A correlation in the Ising antiferromagnet in a field on the honeycomb lattice with two types of bond

The infinite honeycomb lattice has sites A and B in each cell (x,y). With a bare letter meaning cell 0, the bonds of type 1 are the translates of A–B and A–B(−1,0); those of type 2 are the translates of A–B(0,−1). Each site has a spin + or −, and δᵢⱼ is 1 for equal spins and 0 otherwise, while uᵢ is 1 for + and 0 for −. The Boltzmann weight has a factor (3/4)^δᵢⱼ for each bond of type 1, (1/2)^δᵢⱼ for each bond of type 2 and (3/2)^uᵢ for each site. Up to a shift of the energy's zero, that is H = −ΣJσᵢσⱼ − hΣσᵢ with βJ₁ = −0.144, βJ₂ = −0.347 and βh = 0.203. Bound ⟨δᵢⱼ⟩ on sites A and B(−1,0), averaged over the lattice's symmetries, in any periodic Gibbs state.

Bounds are rounded outwards (lower ones down, upper ones up), and the gaps between them come from the printed numbers.

Averaging over lattice symmetries keeps a state Gibbs. In a Gibbs state any finite set of free sites has Boltzmann probabilities given its boundary (the Dobrushin–Lanford–Ruelle equations), but the boundary's distribution is unknown. So any quantity's average lies between its least and greatest conditional mean, and terms that average to zero by symmetry may be added to it first. The tables give these conditional means, with one boundary state for each distinct row of means, and in each ⟨X⟩ is the wanted average.

Let site 0 = A be free, with the boundary 1 = B, 2 = B(−1,0), 3 = B(0,−1). Take X = (δ₀₁ + δ₀₂)/2, Y = u₀, V = (u₁ + u₂)/2 and W = u₃. By symmetry ⟨Y⟩ = ⟨V⟩ and ⟨Y⟩ = ⟨W⟩.
boundary | odds +:− | X | Y | V | W | X − (5/32)(Y − V) + (15/61)(Y − W) | X + (1/8)(Y − V) − (1/13)(Y − W)
+++ | 27:64 | 27/91 | 27/91 | 1 | 1 | 0.234 | 0.263
++− | 27:16 | 27/43 | 27/43 | 1 | 0 | 0.840 | 0.533
+−+ | 3:4 | 1/2 | 3/7 | 1/2 | 1 | 0.371 | 779/1456
+−− | 3:1 | 1/2 | 3/4 | 1/2 | 0 | 0.645 | 0.474
−−+ | 4:3 | 3/7 | 4/7 | 0 | 1 | 0.234 | 0.533
−−− | 16:3 | 3/19 | 16/19 | 0 | 0 | 541/2318 | 0.198
X − (5/32)(Y − V) + (15/61)(Y − W) is least at −−−, so ⟨X⟩ ≥ 541/2318. X + (1/8)(Y − V) − (1/13)(Y − W) is greatest at +−+, so ⟨X⟩ ≤ 779/1456.

Let sites 0 = B(0,−1) and 1 = A be free, with the boundary 2 = A(0,−1), 3 = A(1,−1), 4 = B, 5 = B(−1,0). Take X = (δ₀₂ + δ₀₃ + δ₁₄ + δ₁₅)/4, Y = (u₀ + u₁)/2 and V = (u₂ + u₃ + u₄ + u₅)/4. By symmetry ⟨Y⟩ = ⟨V⟩.
boundary | odds ++:+−:−+:−− | X | Y | V | X + (1/4)(Y − V) | X − (1/20)(Y − V)
++++ | 729:1728:1728:1024 | 0.4717 | 0.4717 | 1 | 0.340 | 0.4981
+++− | 81:108:192:64 | 0.4624 | 231/445 | 3/4 | 0.405 | 0.474
++−− | 108:81:256:48 | 159/493 | 553/986 | 1/2 | 333/986 | 0.319
+−+− | 9:12:12:4 | 1/2 | 21/37 | 1/2 | 0.517 | 0.497
+−−− | 12:9:16:3 | 2/5 | 49/80 | 1/4 | 0.491 | 0.382
−−−− | 64:48:48:9 | 57/169 | 112/169 | 0 | 0.503 | 0.304
X + (1/4)(Y − V) is least at ++−−, so ⟨X⟩ ≥ 333/986. X − (1/20)(Y − V) is greatest at ++++, so ⟨X⟩ ≤ 0.4981.

Let sites 0 = B(−1,0) and 1 = A be free, with the boundary 2 = A(−1,0), 3 = A(−1,1), 4 = B, 5 = B(0,−1). Take X = δ₀₁, Y = (δ₀₅ + δ₁₃)/2 and V = (δ₂₃ + δ₄₅)/2. By symmetry ⟨Y⟩ = ⟨V⟩.
boundary | odds ++:+−:−+:−− | X | Y | V | X − (1/14)(Y − V) | X + (1/10)(Y − V)
++++ | 81:192:192:256 | 337/721 | 39/103 | 1 | 0.512 | 0.405
+++− | 81:48:192:64 | 29/77 | 529/770 | 1/2 | 89/245 | 0.395
++−+ | 27:36:64:48 | 3/7 | 11/25 | 1/2 | 0.433 | 0.423
++−− | 27:9:64:12 | 39/112 | 167/224 | 1 | 0.366 | 0.323
+−+− | 81:48:48:16 | 97/193 | 64/193 | 0 | 0.479 | 0.536
+−−+ | 27:36:16:12 | 3/7 | 111/182 | 0 | 0.385 | 0.490
+−−− | 27:9:16:3 | 6/11 | 31/110 | 1/2 | 0.561 | 0.524
−+−+ | 3:4:4:3 | 3/7 | 1/2 | 0 | 0.393 | 0.479
−+−− | 12:4:16:3 | 3/7 | 47/70 | 1/2 | 0.416 | 0.446
−−−− | 48:16:16:3 | 51/83 | 19/83 | 1 | 0.670 | 223/415
X − (1/14)(Y − V) is least at +++−, so ⟨X⟩ ≥ 89/245. X + (1/10)(Y − V) is greatest at −−−−, so ⟨X⟩ ≤ 223/415.

Let sites 0 = A, 1 = B and 2 = A(0,1) be free, with the boundary 3 = B(−1,0), 4 = B(0,−1), 5 = A(1,0), 6 = B(0,1), 7 = B(−1,1). Take X = δ₀₁, Y = δ₁₅, V = δ₀₂ and W = δ₁₄. By symmetry ⟨X⟩ = ⟨Y⟩ and ⟨V⟩ = ⟨W⟩.
boundary | X | Y | V | W | X + (1/7)(X − Y) − (1/19)(V − W) | X − (2/11)(X − Y) − (7/19)(V − W)
+++++ | 0.417 | 0.563 | 0.539 | 0.563 | 0.397 | 0.452
++++− | 0.4297 | 273/529 | 0.4977 | 273/529 | 0.418 | 0.452
+++−− | 0.4414 | 273/577 | 0.4605 | 273/577 | 0.438 | 0.452
++−++ | 0.3801 | 0.3037 | 0.5520 | 0.6963 | 0.399 | 0.419
++−+− | 381/973 | 48/139 | 493/973 | 91/139 | 0.406 | 0.438
++−−− | 0.4025 | 57/148 | 120/259 | 91/148 | 0.413 | 0.455
+−+++ | 0.445 | 273/529 | 0.504 | 256/529 | 0.434 | 0.451
+−++− | 0.427 | 0.469 | 0.558 | 0.531 | 0.420 | 0.425
+−+−− | 67/163 | 0.426 | 0.606 | 0.574 | 0.407 | 0.402
+−−++ | 0.4974 | 48/139 | 0.4880 | 48/139 | 0.512 | 0.417
+−−+− | 237/493 | 192/493 | 265/493 | 192/493 | 0.486 | 0.410
+−−−− | 246/529 | 228/529 | 309/529 | 228/529 | 0.462 | 0.402
−++++ | 3/7 | 0.5435 | 0.5241 | 0.5435 | 0.413 | 0.457
−+++− | 3/7 | 63/127 | 465/889 | 63/127 | 0.418 | 0.431
−++−− | 3/7 | 63/139 | 508/973 | 63/139 | 0.421 | 0.408
−+−++ | 3/7 | 43/134 | 493/938 | 91/134 | 0.452 | 0.4656
−+−+− | 3/7 | 4/11 | 40/77 | 7/11 | 0.444 | 0.460
−+−−− | 3/7 | 19/47 | 169/329 | 28/47 | 0.436 | 0.454
−−+++ | 0.454 | 0.501 | 0.493 | 0.499 | 0.448 | 0.465
−−++− | 237/556 | 63/139 | 321/556 | 76/139 | 0.421 | 0.420
−−+−− | 246/613 | 252/613 | 400/613 | 361/613 | 0.39656 | 0.380
−−−++ | 0.537 | 0.359 | 0.466 | 0.359 | 0.557 | 0.465
−−−+− | 24/47 | 19/47 | 103/188 | 19/47 | 0.518 | 0.438
−−−−− | 393/809 | 361/809 | 505/809 | 361/809 | 0.482 | 0.413
X + (1/7)(X − Y) − (1/19)(V − W) is least at −−+−−, so ⟨X⟩ ≥ 0.3965. X − (2/11)(X − Y) − (7/19)(V − W) is greatest at −+−++, so ⟨X⟩ ≤ 0.4656.

Using every such identity gives a linear program for the boundary states' probabilities. Each row below adds one set of free sites, which replaces any that it contains. Gaps are relative to |⟨δᵢⱼ⟩ − 1/2|, the distance from random states, which is 0.0635 at the last row's midpoint.
region added | unknowns | ⟨δᵢⱼ⟩ ≥ | ⟨δᵢⱼ⟩ ≤ | gap | time
each single site | 6 | 0.233 | 0.534 | 474% | 0.02 s
B(−1,0), A | 10 | 0.370 | 0.486 | 183% | 0.02 s
B(0,−1), A | 17 | 0.394 | 0.474 | 126% | 0.02 s
A, B, A(1,0) | 27 | 0.411 | 0.461 | 79% | 0.03 s
A, B, A(0,1) | 52 | 0.419 | 0.447 | 44% | 0.07 s
B(−1,0), A, B, A(1,0) | 68 | 0.426 | 0.446 | 31% | 0.09 s
B(−1,0), A, B, B(−1,1), A(0,1) | 100 | 0.430 | 0.442 | 19% | 0.2 s
B(0,−1), A(1,−1), B(1,−1), A, B, A(1,0) | 60 | 0.430 | 0.442 | 19% | 0.06 s
A, B, A(1,0), B(1,0), A(0,1), B(0,1), A(1,1) | 128 | 0.4339 | 0.4391 | 8.2% | 0.4 s
A, B, A(1,0), B(1,0), A(2,0), A(0,1), B(0,1), A(1,1) | 144 | 0.4341 | 0.4389 | 7.6% | 0.9 s

In row 9, the range is [0.4061, 0.4888] from one region and its own symmetries alone, [0.4208, 0.4491] with identities between single sites and [0.4337, 0.4393] with those between pairs. With the weight (3/4)^(δᵢⱼ) changed to w^(δᵢⱼ), row 9 gives [0.2543, 0.3064] at w = 2/5, [0.3733, 0.3871] at w = 3/5, [0.4616, 0.4646] at w = 5/6 and [0.4843, 0.4858] at w = 10/11.